Bounds on the pair-binding energy of a 10-site piece of the triangular lattice in the attractive Hubbard model

The sites, with one orbital each, lie on a triangular grid:

   1   2
 3   4   5   6
           7   8   9
                10

The 15 nearest-neighbour bonds are 1–2, 3–4–…–10, 1–3, 1–4, 2–4, 2–5, 5–7, 6–8 and 8–10. The Hamiltonian is H = −t Σ hᵢⱼ + U Σ nᵢ↑nᵢ↓, where hᵢⱼ = Σσ (c†ᵢσ cⱼσ + h.c.) hops along a bond. Here t = −1 and U = −8, so energies are in units of |t|.

E(N) is the lowest energy of this finite lattice model with N electrons and any spin. We bound Δ = E(10) + E(8) − 2E(9).

Bounds are rounded outwards (lower ones down, upper ones up). Differences and percentages come from the printed numbers.

The one-electron levels are −2.097, −1.562, −1.307, −1 (twice), −0.553, 0.282, 1.451, 2.562 and 3.225, so nine free electrons leave an open shell, with three in the two orbitals at −1.

energy | N = 8 | N = 9 | N = 10 | second difference
free electrons | −11.932 | −12.932 | −13.932 | 0.000
least interaction energy | −32 | −32 | −40 | −8
best determinant found (upper bounds) | −34.711 | −36.306 | −42.844 | −4.943
Lanczos vector (upper bounds) | −35.817 | −37.834 | −44.321 | −4.470

The Lanczos vectors have spins 0, 1/2 and 0. To prove Δ < 0, a lower bound on E(9) must exceed the mean of its neighbours' upper bounds, −40.069. For each N we minimize ⟨H⟩ over moments for which ⟨A†B⟩ is a positive semidefinite matrix and ⟨A†(Σnᵢ − N)⟩ = 0, averaging over the four permutations of the sites that preserve H, and verify the dual solution in interval arithmetic. For N = 9 every multiplet has a member with total Sᶻ = ½, so that is fixed too. Rung 0 draws A and B from 1, cᵢσ, nᵢ, nᵢ↑nᵢ↓, cᵢ↑cᵢ↓ and the spins Sᵢ, and each later rung adds a family, all together with adjoints, spin-rotated images and i ↔ j.

rung | added | most moments | seconds | E(8) ≥ | E(9) ≥ | E(10) ≥ | Δ ≥ | Δ ≤
0 | – | 408 | 0.3 | −43.933 | −44.933 | −53.933 | −22.198 | 9.728
1 | nᵢ↓cᵢ↑ on the 10 sites | 584 | 0.4 | −37.097 | −39.817 | −45.837 | −7.266 | −0.504
2 | c†ⱼ↓cᵢ↑cᵢ↓ on the 15 bonds | 1537 | 2.3 | −36.751 | −39.323 | −45.403 | −6.486 | −1.492
3 | nᵢcⱼ↑ on the 15 bonds | 2990 | 12 | −36.043 | −38.498 | −44.598 | −4.973 | −3.142
4 | c†ᵢσ cⱼσ′ and cᵢσ cⱼσ′ on the 15 bonds | 4209 | 29 | −36.043 | −38.483 | −44.597 | −4.972 | −3.172

Rung 1 is the first to prove Δ < 0, so no chemical potential makes N = 9 the ground state. Moving one electron between two separate copies that hold 9 each lowers their total energy by 3.172 to 4.972. The last brackets on the three energies are 0.226, 0.649 and 0.276 wide, which makes that on Δ 1.800 wide, or 40% of the trial states' |Δ|.

Rung 3 gives these bounds when it is told less about the sector. With only the mean number fixed, it admits an equal mixture of 8 and 10 electrons, so no list of operators could prove Δ < 0.

rung 3 with | E(8) ≥ | E(9) ≥ | E(10) ≥ | Δ ≥ | Δ ≤
no condition on Sᶻ | −36.043 | −40.343 | −44.598 | −4.973 | 0.548
only ⟨Σnᵢ⟩ = N | −36.044 | −40.343 | −44.598 | −4.974 | 0.548

These are some of the last rung's uncertified moments, with the symmetry-averaged trial states' in brackets.

moment | N = 8 | N = 9 | N = 10
⟨n₁⟩ | 0.879 (0.962) | 0.898 (1.032) | 1.088 (1.176)
⟨n₂⟩ | 0.806 (0.821) | 0.881 (0.980) | 0.878 (0.836)
⟨n₃⟩ | 0.483 (0.436) | 0.524 (0.362) | 0.592 (0.545)
⟨n₄⟩ | 1.200 (1.258) | 1.283 (1.442) | 1.308 (1.353)
⟨n₅⟩ | 0.848 (0.821) | 0.833 (0.757) | 0.925 (0.900)
⟨n₆⟩ | 0.913 (0.881) | 1.143 (1.293) | 1.137 (1.069)
⟨n₈⟩ | 1.038 (1.109) | 1.019 (1.007) | 1.076 (1.089)
Σ⟨nᵢ↑nᵢ↓⟩ | 3.604 (3.617) | 3.711 (3.679) | 4.527 (4.542)

Around other electron numbers, rung 2 gives:

N | E(N) ≥ | E(N) ≤ | Δ ≥ | trial Δ | Δ ≤
5 | −21.553 | −20.272 | – | – | –
6 | −27.873 | −27.176 | 2.205 | 4.974 | 6.368
7 | −30.594 | −29.106 | −6.412 | −4.781 | −1.805
8 | −36.751 | −35.817 | 1.717 | 4.694 | 6.562
9 | −39.323 | −37.834 | −6.486 | −4.470 | −1.492
10 | −45.403 | −44.321 | 1.589 | 4.432 | 6.596
11 | −47.730 | −46.376 | −6.216 | −4.205 | −1.497
12 | −53.565 | −52.636 | 1.808 | 4.287 | 6.145
13 | −55.734 | −54.609 | – | – | –